Which solvable potential comes closest to a Woods–Saxon well?

In the continuum in three dimensions, H = −21∇² + V(r), in MeV and fm, with V(r) = −50/(1 + e^((r − 3)/0.8)). With n radial nodes, bound the levels (n = 0, ℓ = 0), (n = 0, ℓ = 1), (n = 1, ℓ = 0) and (n = 0, ℓ = 2) by pointwise comparison with solvable potentials. Errors, in brackets, are relative to the binding energy.

Bounds are rounded outwards (lower ones down, upper ones up). Errors and the gap come from the printed numbers.

Let U be V plus the centrifugal term. If U − W ≥ c everywhere, min–max puts each level above c plus W's level, and U − W ≤ c puts it below. Each c is proved in interval arithmetic, for rounded parameters. Only some of the forms tried are listed. On each side the last is the best, leaving aside any that barely improves on a simpler one. Errors are measured from the middle of the node count's interval.

For n = 0, ℓ = 0, U = −50/(1 + e^((r − 3)/0.8)), and a validated node count gives −26.963 < E < −26.962.
- The Coulomb form, W = 21[s(s − 1)/r² − b/r], has the level 21[−b²/(2n + 2s)²]. With s = 1 and b = 1.18: W = −24.78/r and U − W ≥ −27.2, tightest at r ≈ 1.7. Adding 21[−(1.18/2)²] ≈ −7.31 gives E ≥ −34.6 (28%).
- The Pöschl–Teller form, W = 21[α²s(s − 1)/sinh²(αr) − α²b(b + 1) sech²(αr)], has the level 21[−α²(b − s − 2n)²] if b > s + 2n. With α = 0.27, s = 1 and b = 5.31: W = −51.29448849 sech²(0.27r) and U − W ≥ −0.06, tightest at r ≈ 1.9 and ∞. Adding 21[−(0.27·4.31)²] ≈ −28.44 gives E ≥ −28.5 (5.7%).
- From below, the search found no gain from moving s away from 1 in the Coulomb form.
- The oscillator form, W = 21[s(s − 1)/r² + b²r²], has the level 21[b(4n + 2s + 1)]. With s = 1 and b = 0.353: W = 2.616789r² and U − W ≤ −48.547, tightest at r ≈ 0.46 and 3.0. Adding 21[0.353·3] ≈ 22.239 gives E ≤ −26.30 (2.5%).
- Pseudoharmonic, with s = 1.02 and b = 0.359: W = 0.4284/r² + 2.706501r² and U − W ≤ −49.337, tightest at r ≈ 0.95 and 2.9. Adding 21[0.359·3.04] ≈ 22.919 gives E ≤ −26.41 (2.0%).
The gap is 7.8%. This is how far the two best curves lie from U:
r | 0.52 | 1.1 | 1.9 | 2.8 | 3.9
probability inside r | 2% | 16% | 52% | 85% | 98%
Pöschl–Teller, below | 2.51 | 1.34 | 0.004 | 2.32 | 7.65
pseudoharmonic, above | 0.82 | 0.04 | 0.46 | 0.05 | 4.11

For n = 0, ℓ = 1, U = −50/(1 + e^((r − 3)/0.8)) + 42/r², and a validated node count gives −12.826 < E < −12.825.
- Coulomb, with s = 2 and b = 3.46: W = 42/r² − 72.66/r and U − W ≥ −3.72, tightest at r ≈ 2.3. Adding 21[−(3.46/4)²] ≈ −15.71 gives E ≥ −19.5 (52%).
- Pöschl–Teller, with α = 0.32, s = 2 and b = 4.63: W = 4.3008/sinh²(0.32r) − 56.05426176 sech²(0.32r) and U − W ≥ −0.01, tightest at r ≈ 2.4 and ∞. Adding 21[−(0.32·2.63)²] ≈ −14.87 gives E ≥ −14.9 (16%).
- The Morse form, W = 21[α²b²(e^(−2α(r − s)) − 2e^(−α(r − s)))], has the level 21[−α²(b − n − ½)²] if b > n + ½, on the whole line, which only lowers it. With α = 0.72, s = 1.91 and b = 1.64: W = 29.28006144[e^(−1.44(r − 1.91)) − 2e^(−0.72(r − 1.91))] and U − W ≥ −0.14, tightest at r ≈ 1.1, 2.6 and ∞. Adding 21[−(0.72·1.14)²] ≈ −14.15 gives E ≥ −14.3 (11%).
- Oscillator, with s = 2 and b = 0.353: W = 42/r² + 2.616789r² and U − W ≤ −48.54, tightest at r ≈ 0.46 and 3.0. Adding 21[0.353·5] ≈ 37.07 gives E ≤ −11.4 (11%).
- Pseudoharmonic, with s = 2.01 and b = 0.36: W = 42.6321/r² + 2.7216r² and U − W ≤ −49.52, tightest at r ≈ 1.0 and 2.9. Adding 21[0.36·5.02] ≈ 37.95 gives E ≤ −11.5 (10%).
- Pöschl–Teller, with α = 0.22, s = 2.13 and b = 8.99: W = 2.44637316/sinh²(0.22r) − 91.28298564 sech²(0.22r) and U − W ≤ 35.716, tightest at r ≈ 1.6 and 3.4. Adding 21[−(0.22·6.86)²] ≈ −47.831 gives E ≤ −12.11 (5.6%).

For n = 1, ℓ = 0, U = −50/(1 + e^((r − 3)/0.8)), and a validated node count gives −2.451 < E < −2.450.
- Pöschl–Teller, with α = 0.35, s = 1 and b = 4.55: W = −64.96205625 sech²(0.35r) and U − W ≥ −0.009, tightest at r ≈ 2.7 and ∞. Adding 21[−(0.35·1.55)²] ≈ −6.180 gives E ≥ −6.19 (153%).
- Pöschl–Teller, with α = 0.31, s = 1.05 and b = 4.89: W = 0.10595025/sinh²(0.31r) − 58.12551801 sech²(0.31r) and U − W ≤ 6.013, tightest at r ≈ 0.78 and 4.6. Adding 21[−(0.31·1.84)²] ≈ −6.832 gives E ≤ −0.81 (67%).

For n = 0, ℓ = 2, U = −50/(1 + e^((r − 3)/0.8)) + 126/r², and a validated node count gives −0.4450 < E < −0.4449.
- The search found no useful lower bound of this kind.
- Pseudoharmonic, with s = 72 and b = 0.00119: W = 107352/r² + 0.0000297381r² and U − W ≤ −3.5713, tightest at r ≈ 250. Adding 21[0.00119·145] ≈ 3.6236 gives E ≤ 0.053 (112%).

By these comparisons, the step from (n = 0, ℓ = 1) up to (n = 1, ℓ = 0) is between 5.9 and 13.5, which proves their order.